TM gap above band 1 of a hexagonal photonic crystal of round rods, with plane group p3

Light in the plane of an infinite crystal obeys −∇²E = (2πν)² εE, for the field perpendicular to the plane, where ν is 1 over the vacuum wavelength. The cell is spanned by two unit vectors 120° apart. With centres in fractional coordinates, ε = 16 in discs of radius 0.03 centred at (0, 3/4), (1/4, 1/4) and (3/4, 0); ε = 16 in a disc of radius 0.07 centred at (2/3, 1/3); and ε = 1 elsewhere. Bound max ν₁(k) and min ν₂(k) over the Brillouin zone.

Bounds, including that on |k|, are rounded outwards (lower ones down, upper ones up). So are the percentages that bound gap/midgap, which come from the printed bounds on ν.

Wave vectors are listed in the reciprocal basis, so exp(2πi G·r) is periodic for integers G = (h, j), and |G|² = (4/3)[h² + hj + j²]. The discs fill f = 3×π×0.03²/(√3/2) ≈ 0.009795 and π×0.07²/(√3/2) ≈ 0.01778 of the cell. So ε has mean 1.414 and Fourier coefficients 15 × Σ f F S, where F = 2J₁(x)/x at x = 2π|G| × radius, and S is the mean of exp(−2πi G·r) over the centres. These are the first few, with each entry calculated from unrounded values:

G | G² | x | F | S | coefficient
(1, 0) | 4/3 | 0.22, 0.51 | 0.994, 0.968 | 0.333, −0.5 + 0.866i | −0.080 + 0.224i
(1, 1) | 4 | 0.38, 0.88 | 0.982, 0.906 | −0.333 + 0.667i, 1 | 0.194 + 0.096i
(2, 0) | 16/3 | 0.44, 1.02 | 0.976, 0.876 | −0.333, −0.5 − 0.866i | −0.165 − 0.202i
(1, 2) | 28/3 | 0.58, 1.34 | 0.959, 0.791 | −0.333 + 0.667i, −0.5 − 0.866i | −0.152 − 0.089i
(2, 1) | 28/3 | 0.58, 1.34 | 0.959, 0.791 | −0.333 + 0.667i, −0.5 + 0.866i | −0.152 + 0.277i
(3, 0) | 12 | 0.65, 1.52 | 0.948, 0.737 | 0.333, 1 | 0.243
(2, 2) | 16 | 0.75, 1.76 | 0.931, 0.660 | −0.333, 1 | 0.130

Write [g] for a function's matrix in the kept plane waves. Ritz's method, with [ε], gives upper bounds. By Cauchy–Schwarz, multiplication by a positive g is at least the operator that is [1/g]⁻¹ on those waves and 0 on the rest. Apply that to g = c − ε, with a constant c > 16. The omitted waves then decouple and see ε = c. So replacing [ε] by c − [1/g]⁻¹ gives lower bounds, so long as each omitted wave has |k + G|² ≥ cν².

For example, at k = (1/2, 0) keep the two waves with |k + G|² = 1/3, the next having 1. The better standing wave puts 0.0276 + 0.0158 of its square in the discs, so ν₁² ≤ (1/3)/(0.0434×16 + 0.9566×1), or ν₁ ≤ 0.450. For ν = 0.238, c ≈ 17.65, and the replacement's larger eigenvalue is c − 1/(0.0434×0.60606 + 0.9566×0.060060) ≈ 5.711, at most |k|²/ν² ≈ 5.885. So ν₁ ≥ 0.238 there.

Symmetry and time reversal leave 1/6 of the zone, a triangle with corners Γ = (0, 0), K′ = (2/3, −1/3) and K = (1/3, 1/3). There |k| ≤ 0.667, so c = (least omitted |G| − 0.667)²/0.69², rounded down, serves up to ν = 0.69. Where a coarse search puts the edges:

waves | next G² | c | ν₁ at K′ | ν₂ at M = (1/2, 0) | time
13 | 16/3 | 5.66 | ≤ 0.467, no lower bound | ≤ 0.530, no lower bound | 4 ms
43 | 52/3 | 25.6 | [0.396, 0.450] | [0.477, 0.528] | 14 ms
121 | 48 | 82.3 | [0.4381, 0.4437] | [0.5188, 0.5258] | 60 ms
349 | 388/3 | 240 | [0.4420, 0.4433] | [0.5237, 0.5249] | 0.98 s

With 349 waves, the symmetry points and corners have:

k | vacuum ν² | ν₁ | ν₂
Γ | 0, 4/3 (×6) | [0.000, 0.001] | [0.642, 0.645]
M = (1/2, 0) | 1/3 (×2) | [0.414, 0.416] | [0.523, 0.525]
K′ | 4/9 (×3) | [0.442, 0.444] | [0.583, 0.586]

The quadratic form is convex in k. So on a triangle, the top Ritz value in the centre's lowest state is greatest at a corner, and bounds ν₁ from above. Five triangles give ν₁ ≤ 0.5034:

corners | its ν there
Γ, (1/3, −1/6), (1/6, 1/6) | 0.0183, 0.2776, 0.2776
(1/6, 1/6), (1/3, −1/6), (1/3, 1/12) | 0.2749, 0.2751, 0.3592
(1/6, 1/6), (1/3, 1/12), (1/4, 1/4) | 0.2790, 0.3553, 0.3983
(1/4, 1/4), (1/3, 1/12), K | 0.3953, 0.3677, 0.4827
(1/3, −1/6), K′, K | 0.3033, 0.5011, 0.5034

For ν₂, take the lower-bound form, replace it by its tangent in k at the centre, and add a large penalty, of rank one, on its own lowest state there. The least eigenvalue is then at most ν₂², and concave in k, so it's least at a corner. Five triangles give ν₂ ≥ 0.4798, as the worst cell keeps the better bound that the same test gave on a larger cell, from which it was cut:

corners | its ν there | bound kept from a larger cell
Γ, (1/3, −1/6), (1/6, 1/6) | 0.6329, 0.5930, 0.5931 | –
(1/6, 1/6), (1/3, −1/6), K | 0.6010, 0.5711, 0.4843 | –
(1/3, −1/6), (1/2, −1/4), (1/2, 0) | 0.5929, 0.5676, 0.4689 | 0.4798 on (1/3, −1/6), K′, (1/2, 0)
(1/3, −1/6), (1/2, 0), K | 0.5555, 0.4960, 0.4992 | –
(1/2, −1/4), K′, (1/2, 0) | 0.5601, 0.5593, 0.4872 | –

Now bisect the worst cell repeatedly, each half keeping its parent's bound if that is better.

triangles | max ν₁ ≤ | min ν₂ ≥ | gap/midgap ≥ | time
1 + 1 | 0.5304 | 0.4411 | not proved | 0.4 s
5 + 5 | 0.5034 | 0.4798 | not proved | 2.1 s
20 + 20 | 0.4485 | 0.5173 | 14.2% | 9.2 s
80 + 80 | 0.4433 | 0.5237 | 16.6% | 31 s

So 0.4433 < ν < 0.5237 has no TM mode. Conversely ν₁ ≥ 0.4420 at K and ν₂ ≤ 0.5249 at M = (1/2, 0), which encloses both edges and limits the ratio to 17.2%. Before rounding, the cutoff's uncertainty in those two levels makes up nearly all of the enclosures' combined width. Those two Ritz states hold 68% and 21% of their electric energy where ε = 16.

TE modes fill this gap: band 1 runs from 0 at Γ to above 0.634 at K′.

With 151 waves and other sizes:

radius | max ν₁ | min ν₂
0.015, 0.055 | [0.496, 0.506] | [0.560, 0.564]
0.025, 0.065 | [0.455, 0.463] | [0.533, 0.541]
0.035, 0.075 | [0.419, 0.426] | [0.499, 0.509]
0.045, 0.085 | [0.387, 0.394] | [0.462, 0.471]

Raising ε anywhere lowers every frequency, so 0.463 < ν < 0.499 stays free of TM modes even if each radius errs independently by up to 0.005.